Hyperradial lower bounds for the N–N–N trimer, with and without a three-body force

Three point particles, N–N–N (N is a nucleon with a spin-averaged force), are at rest in the continuum with no orbital angular momentum, symmetric in their positions. They have ħ²/2m = 20.735, and the model potential
v(r) = 1000 exp(−3r)/r − 129 exp(−0.7r)/r.
A three-body term W exp(−(ρ/2)²) depends on the hyperradius, ρ² = Σ|rᵢ − R|², where R is the centre of mass. Energies are in MeV and lengths in fm. Bound the ground-state energy E for W = −10, 0 and 4.

Bounds are rounded outwards (lower ones down, upper ones up), with Hall–Post levels rounded down and the K = 0 averages up. Gaps come from the printed numbers.

Pairs. With its coefficients rounded (the levels use them unrounded), an exact identity for the kinetic energy reads 27.65 (p₁₂² + p₁₃² + p₂₃²), with p₁₂ = (p₁ − p₂)/2 and likewise (Hall–Post). The pairs' lowest levels then give E ≥ 3 × (−1.228) = −3.684 for W ≥ 0, and a negative W can be added at its full depth.

The hyperradial bound. At fixed ρ, let U(ρ) be the lowest level of 20.735(ℒ² + 15/4)/ρ² + Σv, where the hyperangular Laplacian ℒ² is K(K + 4) on harmonics of degree K. Replacing that operator by U can only lower H, so E is above the lowest level of −20.735 d²/dρ² + U plus the three-body term. Truncating the harmonics would overestimate U. Instead, the harmonics left out lend their excess kinetic energy to the pairs, a share γ to each. With P the projector on those kept, v becomes the Schur complement [P(v + γ)⁻¹P]⁻¹ − γ, which underestimates U. Any fixed K fails far out. There one cuts a cap around each pair's collisions, with Neumann edges, and solves that pair alone, which holds for all larger ρ too. Below, the average over shapes is an uncertified overestimate of U, and the rest are lower bounds; a dash leaves it to the caps.
ρ | K = 0 average | K ≤ 6 | K ≤ 16 | K ≤ 36 | K ≤ 96 | caps
1.1 | 211.3 | 120.1 | 123.3 | 123.4 | 123.4 | −73.16
1.6 | 43.65 | 0.23 | 3.86 | 3.92 | 3.92 | −73.16
2.3 | 1.51 | −17.13 | −13.53 | −13.42 | −13.42 | −73.16
3 | −3.82 | −13.57 | −10.69 | −10.48 | −10.47 | −41.38
4 | −3.11 | −8.38 | −6.38 | −5.97 | −5.96 | −23.33
5 | −1.82 | – | −4.14 | −3.53 | −3.51 | −13.73
7 | −0.51 | – | −2.40 | −1.64 | −1.55 | −5.57
11 | 0.06 | – | – | −0.94 | −0.62 | −1.68
18 | 0.11 | – | – | −1.10 | −0.33 | −0.59
34 | 0.05 | – | – | – | – | −0.22
90 | 0.01 | – | – | – | – | −0.13
The well's bottom is at least −13.49, near ρ = 2.3. Concavity in v carries the bounds between grid points, and the radial problem uses a fine step function below them, or below the 15/4 term plus Σ min v where that is higher.

Lower bounds on E, each with its gap to the best upper bound (under Results), relative to that bound's size. Except for Hall–Post, a time covers only that row's new bounds on U, without the radial problem:
method | W = −10 | W = 0 | W = 4 | time
Hall–Post | −13.684 (315%) | −3.684 (42%) | −3.684 (55%) | 0.01 s
caps and min v | −41.8 (1169%) | −39.6 (1422%) | −38.8 (1536%) | 6.0 s
K ≤ 6 | −11.17 (239%) | −10.81 (316%) | −10.69 (351%) | 1.5 s
K ≤ 16 | −3.890 (18%) | −3.254 (25%) | −3.050 (29%) | 2.8 s
K ≤ 36 | −3.455 (4.9%) | −2.759 (6.1%) | −2.529 (6.7%) | 3.7 s
K ≤ 96 | −3.429 (4.1%) | −2.722 (4.7%) | −2.487 (4.9%) | 11 s
At W = 0 the hyperradial bound passes Hall–Post at K ≤ 16.

Temple's bound is not used, as ⟨H²⟩ was not available in closed form. Upper bounds ⟨H⟩ come from sums of correlated Gaussians, each timed from an already tuned start:
W | Gaussians | ⟨H⟩ | time
−10 | 16 | −3.294 | 1.1 s
−10 | 48 | −3.295 | 9.7 s
0 | 16 | −2.600 | 0.8 s
0 | 48 | −2.601 | 8.6 s
4 | 16 | −2.370 | 0.7 s
4 | 48 | −2.371 | 8.1 s

Results. The deepest pair is in [−0.1102, −0.1101]. For W = −10, −3.429 ≤ E ≤ −3.295 (the trial state's rms ρ is 4.58); a function of ρ alone reaches −0.05. For W = 0, −2.722 ≤ E ≤ −2.601 (the trial state's rms ρ is 5.04); no function of ρ alone was found to bind. For W = 4, −2.487 ≤ E ≤ −2.371 (the trial state's rms ρ is 5.24); no function of ρ alone was found to bind.